An interlayer exciton above a metal gate

The carriers' planes are d = 0.25 apart, and the nearer is 2 from the gate, so v = 1/√(r² + 0.0625) − 1/√(r² + 18.0625). In excitonic units the relative motion in the continuum plane has H = −½∇² + V, with V = −v. Enclose E, the lowest level with angular momentum m = 1.

Bounds are rounded outwards (lower ones down, upper ones up). Gaps and percentages come from the printed numbers.

On radial functions, with measure r dr, H = −½(d²/dr² + (1/r)d/dr) + 0.5/r² + V. Near 0, v ≈ 64/17, and far out v ≈ 9/r³. Since V ≥ −1/r, the Coulomb level with no nodes, n = 3/2, gives E ≥ −1²/(2·1.5²) = −2/9.

The positive function ψ = r (r + 12)^(−7.8) exp(−0.03r) has
  Hψ/ψ = V − 0.00045 + 1.02/r − 1.209/(r + 12) − 34.32/(r + 12)².
Interval arithmetic shows that this exceeds −0.0354 everywhere, so by Barta's theorem E does too.
Some values, each from the unrounded v:
r | r·v | V | Hψ/ψ
0.1 | 0.348 | −3.48 | 6.39
0.4 | 0.754 | −1.89 | 0.343
1 | 0.741 | −0.741 | −0.0176
2 | 0.566 | −0.283 | −0.0351
3 | 0.420 | −0.140 | −0.0335
4 | 0.313 | −0.0782 | −0.0332
6 | 0.183 | −0.0305 | −0.0341
10 | 0.0794 | −0.00794 | −0.0322
20 | 0.0218 | −0.00109 | −0.0218

Temple's E ≥ ⟨H⟩ − variance/(ρ − ⟨H⟩) needs a floor ρ under all but one level of m = 1. Counting nodes in a staircase below V gives ρ = −0.0001. The trial φ = r (1 + 0.7r)exp(−0.7r) has Hφ = r (0.98 − 0.1715r)exp(−0.7r) + Vφ, so ⟨H⟩ ≈ 0.12250 − 0.14719 = −0.02469, the first term being kinetic, with variance 0.00494. Subtracting 0.00494/0.0246 gives E ≥ −0.23.

Lehmann's and Ritz's bounds from r (1 + αr)exp(−αr), with a geometric sequence of α chosen afresh in each row. The moments (uncertified) are Ritz's, and the variance is that of the mixture with the highest Temple bound. Gaps are relative to the binding at the best upper bound.
functions | first α | ratio | ⟨r⟩ | ⟨v⟩ | variance | lower | upper | gap/binding | seconds, given the α
1 | 0.7 | – | 3.86 | 0.147 | 0.0049 | −0.23 | −0.02 | 6.8 | 0.009
2 | 0.63 | 3 | 3.97 | 0.162 | 4.7e-4 | −0.046 | −0.029 | 0.55 | 0.01
3 | 0.54 | 2 | 4.03 | 0.164 | 6.4e-5 | −0.0329 | −0.0307 | 0.071 | 0.01
5 | 0.5 | 2 | 4.12 | 0.161 | 4.1e-6 | −0.03104 | −0.03090 | 0.0045 | 0.02
8 | 0.4 | 1.5 | 4.22 | 0.159 | 3.5e-7 | −0.030980 | −0.030968 | 3.9e-4 | 0.02
12 | 0.2 | 1.5 | 4.22 | 0.159 | 4.3e-10 | −0.0309706407 | −0.0309706310 | 3.1e-7 | 0.04

So −0.0309706407 ≤ E ≤ −0.0309706310. Half of the variance comes from r < 0.70 with one function, and from r < 10 with 12. Relative to the binding energy, the earlier lower bounds fall short of the best upper one by 618% (Coulomb) and 14% (Barta).

Some low levels:
m, level | lower | upper
0, 1 | −0.693702 | −0.693695
1, 1 | −0.030971 | −0.030970
0, 2 | −0.015260 | −0.015259
So 2p lies at least 0.0157 below 2s, with which 1/r makes it degenerate. The first two s levels' upper bounds give binding energies in the ratio 45, against 9 for 1/r. Three more cases were skipped as too weakly bound, if bound at all.